Density-matrix conditions for resorcinol in the Hubbard model

The molecule is C₆H₆O₂, with the SMILES Oc1cccc(O)c1. Its eight heavy atoms, numbered in that order, have one π orbital each, and the eight bonds are 1–2–…–7, 2–8 and 6–8. The Hamiltonian is H = −t Σ hᵢⱼ + Σ εᵢnᵢ + U Σ nᵢ↑nᵢ↓, where hᵢⱼ = Σσ (c†ᵢσ cⱼσ + h.c.) hops along a bond. Here t = 1 and U = 3, so energies are in units of t. The site energy εᵢ is −3.5 on oxygens 1 and 7, and 0 elsewhere.

We bound E₀, the lowest energy of this finite lattice model with 10 π electrons and any spin, by minimizing ⟨H⟩ under conditions that every two-electron density matrix obeys. The dual solutions are verified in interval arithmetic.

Bounds are rounded outwards (lower ones down, upper ones up). Gaps, gains and their percentages come from the printed numbers.

The Hückel levels are −3.832, −3.784, −1.834, −0.932, −0.830, 1.036, 1.114 and 2.063, so 10 free electrons close a shell below a gap of 1.866. The best determinant found, which breaks spin symmetry with |n↑ − n↓| up to 0.53, gives E₀ ≤ −12.198 and a Lanczos vector of spin 0 over 3136 determinants gives E₀ ≤ −12.971, a correlation energy of 0.773.

Averaged over spin rotations and the symmetry (1↔7, 2↔6, 3↔5), the one- and two-electron density matrices have 583 distinct entries, which fix ⟨H⟩ and are tied by ⟨Σnᵢ⟩ = 10 and ⟨c†c(Σnᵢ − 10)⟩ = 0. Condition D asks for ⟨A†A⟩ ≥ 0 for every combination A of products cc, which gives blocks of 36 singlet and 28 triplet pairs. Alone, it lets all 45 electron pairs take the ground state of two electrons with the one-body terms divided by 9. That energy is at least −0.8464 for a singlet and −0.8463 for a triplet, so E₀ ≥ 45×(−0.8464) = −38.0880. This puts 5.24 electrons in one orbital.

Q does the same for c†c†, and G for c†c less a constant, with 64 charge and 64 spin operators. T1 and T2 ask for ⟨A†A + AA†⟩ ≥ 0 with A made of ccc or of c†cc, in which three-electron terms cancel; T2 has 512 spin-½ and 224 spin-3/2 operators. Symmetry splits the blocks further.

conditions | largest block | seconds | E₀ ≥ | gap/correlation energy
DQ | 21 | 0.7 | −13.977 | 130%
DG | 34 | 1.6 | −13.169 | 26%
DQG | 34 | 1.8 | −13.101 | 17%
DQG + T1 | 85 | 5.4 | −13.007 | 4.7%
DQG + T2 terms within a bond | 34 | 1.9 | −13.101 | 17%
DQG + T2 terms on any two atoms | 92 | 3.0 | −13.050 | 10%
DQG + T1 + T2 | 260 | 44 | −12.984 | 1.7%

The optima found violate the missing conditions by these lowest eigenvalues, for A with a unit vector of coefficients over distinct products of spin orbitals.

optimum | Q (singlet, triplet) | G (charge, spin) | T1 (spin ½, 3/2) | T2 (spin ½, 3/2)
D | −4.0, −4.0 | −20, −21 | −4.0, −4.0 | −21, −21
DQ | imposed | −0.33, −0.33 | −0.12, −0.059 | −0.41, −0.33
DG | −0.050, −0.0094 | imposed | −0.049, −0.026 | −0.066, −0.042
DQG | imposed | imposed | −0.020, −0.022 | −0.039, −0.030
DQG + T1 | imposed | imposed | imposed | −0.0038, −0.0024

A most violated T2 operator at the DQG optimum has 2%, 36% and 62% of its weight on one, two and three atoms. Of the 0.117 that T1 and T2 gain together, T1 alone brings 80% and T2 within bonds 0%. Taking one block out of DQG lowers its unrounded bound by 0.192 for G's spin block, 0.120 for G's charge block, 0.048 for Q's singlets, 0.023 for D's singlets and 0.002 for Q's triplets, and by under 0.001 for D's triplets. Some of the uncertified optimal moments compare with the symmetry-averaged trial state's as follows.

moment | DQ | DQG | all five | trial state
⟨n₁⟩ | 1.930 | 1.931 | 1.928 | 1.929
⟨n₂⟩ | 1.007 | 1.000 | 0.998 | 0.998
⟨n₃⟩ | 1.035 | 1.038 | 1.040 | 1.040
⟨n₄⟩ | 1.017 | 1.018 | 1.017 | 1.016
⟨n₈⟩ | 1.040 | 1.045 | 1.050 | 1.050
⟨n₁↑n₁↓⟩ | 0.930 | 0.932 | 0.929 | 0.929
⟨n₂↑n₂↓⟩ | 0.100 | 0.146 | 0.156 | 0.157
⟨n₃↑n₃↓⟩ | 0.108 | 0.155 | 0.166 | 0.168
⟨n₄↑n₄↓⟩ | 0.101 | 0.143 | 0.153 | 0.155
⟨n₈↑n₈↓⟩ | 0.110 | 0.159 | 0.172 | 0.174
⟨h₁₂⟩ | 0.510 | 0.515 | 0.524 | 0.524
⟨h₂₃⟩ | 1.127 | 1.129 | 1.137 | 1.139
⟨h₂₈⟩ | 1.142 | 1.134 | 1.147 | 1.149
⟨h₃₄⟩ | 1.182 | 1.163 | 1.175 | 1.178
⟨S₁·S₂⟩ | −0.034 | −0.021 | −0.024 | −0.024
⟨S₂·S₃⟩ | −0.441 | −0.274 | −0.259 | −0.257
⟨S₂·S₈⟩ | −0.451 | −0.274 | −0.263 | −0.262
⟨S₃·S₄⟩ | −0.476 | −0.294 | −0.283 | −0.282
natural occupation 4 | 1.882 | 1.853 | 1.860 | 1.865
natural occupation 5 | 1.882 | 1.846 | 1.853 | 1.858
natural occupation 6 | 0.118 | 0.158 | 0.151 | 0.145
natural occupation 7 | 0.118 | 0.148 | 0.139 | 0.134

As the electron number N varies, the first three rungs give these lower bounds.

N | best determinant | trial spin | E₀ ≤ | DQ | DG | DQG | last gap/correlation energy
8 | −13.720 | 1 | −14.200 | −15.099 | −14.682 | −14.410 | 44%
9 | −13.095 | 1/2 | −13.742 | −14.752 | −14.190 | −13.955 | 33%
10 | −12.198 | 0 | −12.971 | −13.977 | −13.169 | −13.101 | 17%
11 | −9.604 | 1/2 | −10.233 | −11.052 | −10.857 | −10.479 | 39%
12 | −6.820 | 1 | −7.214 | −7.631 | −7.936 | −7.355 | 36%